Temple–Kato bounds from the top down for a well between two plateaus

(a) A particle on the line has H = −d²/dx² + V with V = 36 tanh⁴x − (1/2) tanh³x (ħ²/2m = 1). E₀ < E₁ < … are its levels. Starting from a crude lower bound on E₂, enclose E₁ and then E₀.
(b) As in (a), with V = 36 tanh⁴x − 2 tanh³x.

Bounds are rounded outwards (lower ones down, upper ones up), and energy variances are rounded up. Gaps and percentages come from the rounded numbers as printed.

(a) Put t = tanh x ∈ (−1, 1), so that t′ = 1 − t² and V = 36t⁴ − t³/2, which tends to 73/2 on the left and 71/2 on the right.

Let E₂ mean the edge of the continuum if there is no third level. The Rosen–Morse potential V₀ = 30t² has levels eₙ = 30 − (5 − n)² while 5 − n > 0, and a continuum from 30. Since
  V − V₀ + 13/2 = 36t⁴ − t³/2 − 30t² + 13/2 = 36(t² − t/144 − 5/12)² + (1 − t)(t/576 + 121/576) + 23/576 ≥ 0
min–max gives E₂ ≥ 21 − 13/2 = 29/2.

Write η for a state's mean energy and σ² for its variance. For χ = tφ with φ = (sech x)^(7/2), (H − 10)χ = (36t⁵ − t⁴/2 − 99t³/4 + 5t/2)φ. Averaging over the normalized φ², (n + 7)⟨tⁿ⁺¹⟩ = n⟨tⁿ⁻¹⟩, so ⟨t²⟩ = 1/8, ⟨t⁴⟩ = 3/80, ⟨t⁵⟩ = 0, ⟨t⁶⟩ = 1/64, ⟨t⁷⟩ = 0, ⟨t⁸⟩ = 1/128, ⟨t⁹⟩ = 0 and ⟨t¹⁰⟩ = 9/2048. Then
  ‖χ‖² = ⟨t²⟩ = 1/8
  (χ, (H − 10)χ) = ⟨36t⁶ − t⁵/2 − 99t⁴/4 + 5t²/2⟩ = 9/16 − 297/320 + 5/16 = −17/320
  ‖(H − 10)χ‖² = ⟨1296t¹⁰ − 36t⁹ − 7127t⁸/4 + 99t⁷/4 + 12681t⁶/16 − 5t⁵/2 − 495t⁴/4 + 25t²/4⟩ = 729/128 − 7127/512 + 12681/1024 − 297/64 + 25/32 = 307/1024
so η₁ = 10 + (−17/320)/(1/8) = 383/40 and σ₁² = (307/1024)/(1/8) − (17/40)² = 7097/3200. As (H − E₁)(H − 29/2) ≥ 0, E₁ ≥ 383/40 − (7097/3200)/(29/2 − 383/40) = 28761/3152 > 9.124.

Now E₁ ≥ 9 serves in Temple's inequality for the lowest level. For ψ = φ = sech⁴x, (H − 4)ψ = (36t⁴ − t³/2 − 20t²)φ. Averaging over the normalized φ², (n + 8)⟨tⁿ⁺¹⟩ = n⟨tⁿ⁻¹⟩, so ⟨t²⟩ = 1/9, ⟨t³⟩ = 0, ⟨t⁴⟩ = 1/33, ⟨t⁵⟩ = 0, ⟨t⁶⟩ = 5/429, ⟨t⁷⟩ = 0 and ⟨t⁸⟩ = 7/1287. Then
  (ψ, (H − 4)ψ) = ⟨36t⁴ − t³/2 − 20t²⟩ = 12/11 − 20/9 = −112/99
  ‖(H − 4)ψ‖² = ⟨1296t⁸ − 36t⁷ − 5759t⁶/4 + 20t⁵ + 400t⁴⟩ = 1008/143 − 2215/132 + 400/33 = 1367/572
so η = 4 − 112/99 = 284/99 and σ² = 1367/572 − (112/99)² < 1.11. Thus E₀ ≥ 284/99 − 1.11/(9 − 284/99) > 2.687.

Since E₀ ≤ 284/99, also (H − 284/99)(H − E₁) ≥ 0, and χ gives Kato's E₁ ≤ 383/40 + (7097/3200)/(383/40 − 284/99) < 9.906.

So 2.687 ≤ E₀ ≤ 2.869, a gap of 6.4% of the zero-point energy. Numerically (uncertified) E₀ ≈ 2.8274. On the same scale the lower bound misses it by 5.0%, and the upper by 1.5%. The interval 9.124 ≤ E₁ ≤ 9.906, around the numerical 9.4876, is 12% of the numerical spacing.

(b) Put t = tanh x ∈ (−1, 1), so that t′ = 1 − t² and V = 36t⁴ − 2t³, which tends to 38 on the left and 34 on the right.

The Rosen–Morse potential V₀ = 30t² − 5t/4 has levels eₙ = 30 − (5 − n)² − (25/64)/(5 − n)² while 5 − n > √10/4, and a continuum from 115/4. Since
  V − V₀ + 27/4 = 36t⁴ − 2t³ − 30t² + 5t/4 + 27/4 = 36(t² − t/36 − 5/12)² + (t + 1)(4/9 − t/36) + 1/18 ≥ 0
min–max gives E₂ ≥ 12071/576 − 27/4 = 8183/576 > 14.

For χ = tφ with φ = sech⁴x, (H − 10)χ = (36t⁵ − 2t⁴ − 30t³ + 4t)φ. Averaging over the normalized φ², (n + 8)⟨tⁿ⁺¹⟩ = n⟨tⁿ⁻¹⟩, so ⟨t²⟩ = 1/9, ⟨t⁴⟩ = 1/33, ⟨t⁵⟩ = 0, ⟨t⁶⟩ = 5/429, ⟨t⁷⟩ = 0, ⟨t⁸⟩ = 7/1287, ⟨t⁹⟩ = 0 and ⟨t¹⁰⟩ = 7/2431. Then
  ‖χ‖² = ⟨t²⟩ = 1/9
  (χ, (H − 10)χ) = ⟨36t⁶ − 2t⁵ − 30t⁴ + 4t²⟩ = 60/143 − 10/11 + 4/9 = −58/1287
  ‖(H − 10)χ‖² = ⟨1296t¹⁰ − 144t⁹ − 2156t⁸ + 120t⁷ + 1188t⁶ − 16t⁵ − 240t⁴ + 16t²⟩ = 9072/2431 − 1372/117 + 180/13 − 80/11 + 16/9 = 200/561
so η₁ = 10 + (−58/1287)/(1/9) = 1372/143 and σ₁² = (200/561)/(1/9) − (58/143)² < 3.05. As (H − E₁)(H − 14) ≥ 0, E₁ ≥ 1372/143 − 3.05/(14 − 1372/143) > 8.902.

Now E₁ ≥ 26/3 serves in Temple's inequality for the lowest level. For ψ = φ = sech⁴x, (H − 4)ψ = (36t⁴ − 2t³ − 20t²)φ. With ⟨t³⟩ = 0 as well,
  (ψ, (H − 4)ψ) = ⟨36t⁴ − 2t³ − 20t²⟩ = 12/11 − 20/9 = −112/99
  ‖(H − 4)ψ‖² = ⟨1296t⁸ − 144t⁷ − 1436t⁶ + 80t⁵ + 400t⁴⟩ = 1008/143 − 7180/429 + 400/33 = 348/143
so η = 4 − 112/99 = 284/99 and σ² = 348/143 − (112/99)² < 1.16. Thus E₀ ≥ 284/99 − 1.16/(26/3 − 284/99) > 2.668.

Since E₀ ≤ 284/99, also (H − 284/99)(H − E₁) ≥ 0, and χ gives Kato's E₁ ≤ 1372/143 + 3.05/(1372/143 − 284/99) < 10.048.

So 2.668 ≤ E₀ ≤ 2.869, a gap of 7.1% of the zero-point energy (2.82). Numerically (uncertified) E₀ ≈ 2.8217. On the same scale the lower bound misses it by 5.5%, and the upper by 1.7%. The interval 8.902 ≤ E₁ ≤ 10.048, around the numerical 9.4711, is 17% of the numerical spacing.